Delsarte–Yudin bounds for 92 pure states on ℂP³ with the Yukawa repulsion exp(−5r)/r

N = 92 pure states of a system with 4 levels act as classical particles. Unit vectors x and y have the distance r = √(1 − |⟨x,y⟩|²). The energy E sums exp(−5r)/r over all 4186 pairs, and E₀ is its minimum.

Bounds are rounded outwards (lower ones down, upper ones up). Gaps come from the printed bounds, and shares of the gap are rounded so that they add up.

Write exp(−5r)/r as f(t), with t = |⟨x,y⟩|². The zonal polynomials of ℂP³ are P₁ = (4t − 1)/3, P₂ = (15t² − 10t + 1)/6, P₃ = (56t³ − 63t² + 18t − 1)/10, P₄ = (210t⁴ − 336t³ + 168t² − 28t + 1)/15, … By the addition theorem, each structure factor S_k = 1 + (1/46) Σ_pairs P_k(t) is a sum of squares. For h = Σ c_k P_k,
E = 4232 c₀ − 46 h(1) + Σ_pairs (f − h) + 46 Σ_(k≥1) c_k S_k,
so E₀ ≥ 4232 c₀ − 46 h(1) if h ≤ f and c₁, c₂, … ≥ 0.

Where should h touch f? The uniform moments are ⟨t^j⟩ = 1/4, 1/10, 1/20, 1/35, … If S₁ to S_m vanished, a particle's 91 partners would have Σ t^j = 92⟨t^j⟩ − 1 = 22, 41/5, 18/5, 57/35, … up to j = m. Rule m, the Gauss or Radau quadrature for these sums, puts w partners at each root t of a polynomial. As f's derivatives are nonnegative, its Hermite interpolant there is an h ≤ f. Each has c_k ≥ 0, and proves E₀ ≥ 46 Σ w f. The last column is the rule's own 1 + Σ w P_(m+1)(t), which no real configuration can make negative. All entries are calculated from the unrounded t and w.
m | polynomial | t (w) | f(t) | lower bound | S_(m+1)
1 | 91t − 22 | 0.242 (91) | 0.01477 | 61.8 | −7.2
2 | t(110t − 41) | 0 (31.98), 0.373 (59.02) | 0.006738, 0.02407 | 75.26 | −3.0
3 | 285t² − 160t + 13 | 0.099 (55.23), 0.463 (35.77) | 0.009138, 0.03495 | 80.728 | 0.26
At m = 4 the rule needs w = −12 at t = 0. Rule 3 has S₅ = 3.0, S₆ = −0.019, S₇ = 0.70, S₈ = 1.5, S₉ = 0.87.

For an explicit h of degree 3, round the nodes to 0.1, 0.1, 0.45, 0.45 (doubled where h is tangent). Calculated unrounded and shown to 6 decimals, f's divided differences are
order 0: 0.00918, 0.00918, 0.033068, 0.033068
order 1: 0.029291, 0.068252, 0.141535
order 2: 0.111318, 0.209379
order 3: 0.280176
h = 0.00918 + 0.029291(t − 0.1) + 0.111318(t − 0.1)² + 0.280176(t − 0.1)²(t − 0.45)
= 0.006103 + 0.035045t − 0.070796t² + 0.280176t³
= 0.021794 + 0.080942 P₁ + 0.097761 P₂ + 0.050031 P₃.
Here f − h = (t − 0.1)²(t − 0.45)² f⁽⁴⁾(ξ)/24 ≥ 0, h(1) = 0.250528 and E₀ ≥ 80.70.

Rule 3 violates S₆ ≥ 0. Linear programs go further, with h ≤ f proved in interval arithmetic.
degree | k > 3 held at S_k ≈ 0 | nearest shells t (w) with w ≥ 0.01, uncertified | lower bound | next S_k ≤ −0.002 (k ≤ 16) | seconds
6 | 6 | 0 (0.2), 0.099 (55.08), 0.463 (35.72) | 80.734 | – | 0.03

The best of 861 numerical descents has, numerically, 92 inequivalent sites, with t from 0.0003 to 0.578. Its verified energy gives 80.734 ≤ E₀ ≤ 81.518. Random positions average 107.92, so the correlation energy (the amount that the upper bound saves) is 26.40. Relative to the correlation energy, the gap is 75% at degree 1, 24% at 2, 3.0% at 3 and 3.0% at 6.

Of the remaining gap of 0.784, Σ (f − h) supplies 69.4% (all shares are uncertified, and from unrounded values). Here the trial's pairs are assigned to the relaxed optimum's nearest shell in t:
r | partners, relaxed | partners, trial | share of gap
0.733 | 35.7 | 34.46 | 51.0%
0.949 | 55.1 | 49.02 | 17.0%
1.000 | 0.20 | 7.52 | 1.4%
The S_k supply 30.6%. Forbidding P_k at degree 6 adds the last column to the relative gap. A 0 means zero within the solvers' tolerance.
k | c_k | relaxed S_k | trial S_k | share of gap | loss
1 | 0.0807 | 0 | 0.00022 | 0.1% | 175%
2 | 0.0981 | 0 | 0.0034 | 2.0% | 64%
3 | 0.0481 | 0 | 0.018 | 5.1% | 19%
4 | 0 | 0.26 | 0.68 | 0% | 0
5 | 0 | 3.0 | 2.1 | 0% | 0
6 | 0.00703 | 0 | 0.57 | 23.4% | 0.023%

No slack term can exceed the gap, so a ground state has every r ≥ 0.26 (by interval bounds on the last f − h; the trial's least is 0.649) and S₁ ≤ 0.784/(46c₁) ≤ 0.22.